A particle in a floor plan of six rectangles

· · A B C
D E F · ·

The columns are 2, 1, 1, 1 and 4 wide, and the rows, from the top, 4 and 2 high. Bound the lowest eigenvalue λ of the continuum −∇² in the lettered region, with ψ = 0 on its walls. How is the kinetic energy shared between the directions?

Bounds, including the ranges in percent, are rounded outwards (lower ones down, upper ones up). Gaps and those ranges come from the printed bounds.

Enlarging the region lowers λ, so the enclosing 9×6 box gives λ ≥ π²(1/81 + 1/36) ≥ 0.3960. Rounding it into a disc of the same area 32 also lowers it (Faber–Krahn), so λ ≥ 2.4048²π/32 ≥ 0.5677. Along a wall-to-wall chord of length ℓ, the kinetic energy is at least π²/ℓ² per unit probability. Summed over the axis-parallel chords through a point, 1/ℓ² is 1/36 + 1/36 = 1/18 in A; 1/36 + 1/16 = 13/144 in B, C and F; 1/16 + 1/4 = 5/16 in D and E. So λ ≥ π²/18 ≥ 0.5483.

The inscribed 6×4 rectangle ABC gives λ ≤ 13π²/144 ≤ 0.8911.

Hersch's method gives each shared edge its own number p, and adds p∫ψ² over that edge to the energy on one side and −p∫ψ² on the other, which changes nothing in total. Each rectangle then separates into intervals with these Robin coefficients at their ends (∞ at walls), and λ is at least the lowest rectangle's level. The table gives each interval's two coefficients and its ground state, with rounded constants and coordinates measured within the rectangle, and adds up the exact levels, each rounded down.

rectangle | x ends: ground state | y ends: ground state | level ≥
A | (∞, −0.862): sin(0.635x) | (1.888, ∞): sin(0.697(4−y)) | 0.4027 + 0.4857 = 0.8884
B | (0.862, −0.289): sin(0.521x + 0.54) | (∞, ∞): sin(πy/4) | 0.2711 + 0.6168 = 0.8879
C | (0.289, ∞): sin(0.520(4−x)) | (∞, ∞): sin(πy/4) | 0.2699 + 0.6168 = 0.8867
D | (∞, −1.273): sinh(1.26x) | (∞, ∞): sin(πy/2) | −1.5786 + 2.4674 = 0.8888
E | (1.273, −1.258): sinh(1.26x + 2.5) | (∞, ∞): sin(πy/2) | −1.5793 + 2.4674 = 0.8881
F | (1.258, ∞): sin(2.11(1−x)) | (∞, −1.888): sinh(1.89y) | 4.4465 − 3.5571 = 0.8894

Hence λ ≥ 0.8867, set by C. Subdividing tightens this. Each row below uses the optimal p on its grid for the lower bound, and Rayleigh–Ritz with piecewise biquadratic functions for the upper one. Graded parts grow as 1:3:5:… from both ends.

parts per side | numbers p | functions | lower | upper | gap/upper | time
1 | 5 | 11 | 0.8870 | 0.9006 | 1.5% | 7 ms
2 equal | 34 | 69 | 0.8883 | 0.8949 | 0.74% | 10 ms
4 equal | 164 | 329 | 0.8890 | 0.8902 | 0.13% | 30 ms
8 equal | 712 | 1425 | 0.88940 | 0.88981 | 0.046% | 80 ms
8 graded | 712 | 1425 | 0.88959 | 0.88979 | 0.022% | 80 ms
16 graded | 2960 | 5921 | 0.889684 | 0.889731 | 0.0053% | 0.4 s

The certificate's 0.8867 closes 99.1% of the gap between Faber–Krahn's 0.5677 and the upper bound 0.889731.

Let T be the ground state's kinetic energy along the x axis. Multiplying that term by t is the same as dividing lengths along the axis by √t, and the new level is at most 0.889731 + (t − 1)T.

t | lower | upper | hence
0.25 | 0.68223 | 0.68237 | T ≤ 0.277
0.64 | 0.79058 | 0.79068 | T ≤ 0.276
0.81 | 0.83740 | 0.83750 | T ≤ 0.276
1.21 | 0.94736 | 0.94744 | T ≥ 0.274
1.44 | 1.0105 | 1.0106 | T ≥ 0.274
4 | 1.7128 | 1.7129 | T ≥ 0.274

With 0.889684 ≤ λ ≤ 0.889731, T is 30% to 32% of λ along x (the best trial state has 30.9%).